The transverse-field Ising model on a 12-site fragment of the triangular lattice, at Γ = 0.5

With Pauli matrices on 12 sites, H = C − Γ Σ Xᵢ and C = Σ J ZᵢZⱼ over 19 bonds:
J = 2 on 3–4, 3–6, 10–12, 11–12
J = 1 on 1–2, 1–4, 2–5, 3–7, 4–5, 4–7, 6–8, 7–8, 7–9, 8–9
J = −1 on 1–5, 6–7, 9–10, 9–11, 10–11
Bound the lowest energy E₀.

Bounds are rounded outwards (lower ones down, upper ones up), and the values g(b) are rounded down before they are summed. Errors come from the printed bounds.

C is least, −19, in 4 configurations, such as {2,4,6,7,9,10,11} down, which frustrates 4–7, 7–9. So −19 − 12×0.5 = −25 ≤ E₀ ≤ −19. Give each site half of its bonds' energy, of size at most ½Σ|J|. Xᵢ anticommutes with that, so E₀ ≥ −√(0.5² + 1²) − 3×√(0.5² + 1.5²) − 5×√(0.5² + 2²) − 3×√(0.5² + 2.5²) ≥ −23.818. That ignores frustration. Sharing out only 0.4C, and bounding the rest by C's minimum, E₀ ≥ −0.6×19 − √(0.5² + 0.4²) − 3×√(0.5² + 0.6²) − 5×√(0.5² + 0.8²) − 3×√(0.5² + 1²) ≥ −22.455.

No off-diagonal element is positive, so E₀ ≥ min Hψ/ψ over configurations, for any ψ > 0 (Barta). Take ψ = r^(C/2) with r = 0.601. If flipping site i raises C by 2bᵢ, then Hψ/ψ = Σ g(bᵢ) with g(b) = −b/2 − 0.5×0.601ᵇ, which is at least −2.54 at b = 5, −2.066 at 4, −1.609 at 3, −1.181 at 2, −0.801 at 1, −0.5 at 0, −0.332 at −1, −0.385 at −2, −0.804 at −3, −1.833 at −4, −3.877 at −5. The worst configuration at 9 of the 19 values of C:
C | configurations | down spins of the worst | Hψ/ψ
−19 | 4 | {2,4,6,7,9,10,11} | g(5) + 4g(4) + 4g(3) + 2g(2) + g(1) ≥ −20.403
−17 | 8 | {1,3,5,9,10,11} | g(5) + 4g(4) + 3g(3) + 2g(2) + g(1) + g(−1) ≥ −19.126
−15 | 22 | {4,6,7,9,10,11} | g(5) + 4g(4) + 2g(3) + g(2) + 3g(1) + g(−2) ≥ −17.991
−7 | 228 | {2,6,9,10,11} | 4g(4) + 2g(2) + 3g(1) + g(−1) + g(−3) + g(−5) ≥ −18.042
−5 | 368 | {1,3…7,9,10,11} | 3g(4) + g(3) + 2g(2) + 2g(1) + g(0) + g(−1) + 2g(−5) ≥ −20.357
−3 | 504 | {2,9,10,11} | 4g(4) + g(2) + 2g(1) + 2g(−1) + g(−2) + 2g(−5) ≥ −19.85
−1 | 560 | {1…7,9,10,11} | 3g(4) + g(3) + g(2) + g(0) + 3g(−1) + g(−2) + 2g(−5) ≥ −18.623
5 | 520 | {2,10,11} | g(4) + 3g(2) + 2g(1) + g(−2) + 2g(−3) + g(−4) + 2g(−5) ≥ −18.791
17 | 2 | {1…9} | 2g(−1) + 4g(−2) + 2g(−3) + 2g(−4) + 2g(−5) ≥ −15.232
The other 10 values of C give at least −19.228, so Barta's bound is E₀ ≥ −20.403.

The eigenvector certifies −19.56711 ≤ E₀ ≤ −19.56710. It has mean X ≈ 0.19, and weight ≈ 0.87 on the 4 minima of C. Optimized Barta and Rayleigh bounds, with sizes counted after symmetry, and errors from that upper end relative to the 0.5671 that it gains below −19:
  log ψ ∝ C (1 parameter): −20.394 (146%) and −19.179 (68%)
  a weight per bond (15 parameters, 0.1 s): −19.727 (28%) and −19.429 (24%)
  + ZᵢZⱼ at distance 2 (27 parameters, 0.2 s): −19.635 (12%) and −19.522 (8.0%)
  + all ZᵢZⱼ (47 parameters): −19.620 (9.3%) and −19.546 (3.7%)
  + any function of each bᵢ (60 parameters, 1 s): −19.578 (1.9%) and −19.5617 (0.95%)
Minimizing ⟨H⟩ subject only to ⟨O†O⟩ ≥ 0 needs no enumeration. It gives −20.084 (91%; 151 moments) with O spanned by 1 and single Paulis, −19.781 (38%; 350 moments) with bond ZZ too and −19.5685 (0.25%; 2188 moments, 3 s) with all bond strings.

The two simple lower bounds at other fields, each retuned, with wC shared out among the sites and the rest bounded by C's minimum:
Γ | w | anticommutation ≥ | r | Barta ≥ | E₀ ≤
0.25 | 0.2 | −20.73 | 0.52 | −19.49 | −19.14
1 | 0.75 | −25.91 | 0.696 | −23.12 | −21.30
3 | 1 | −42.97 | 0.8534 | −41.12 | −38.94
10 | 1 | −122.30 | 0.9513 | −121.60 | −120.80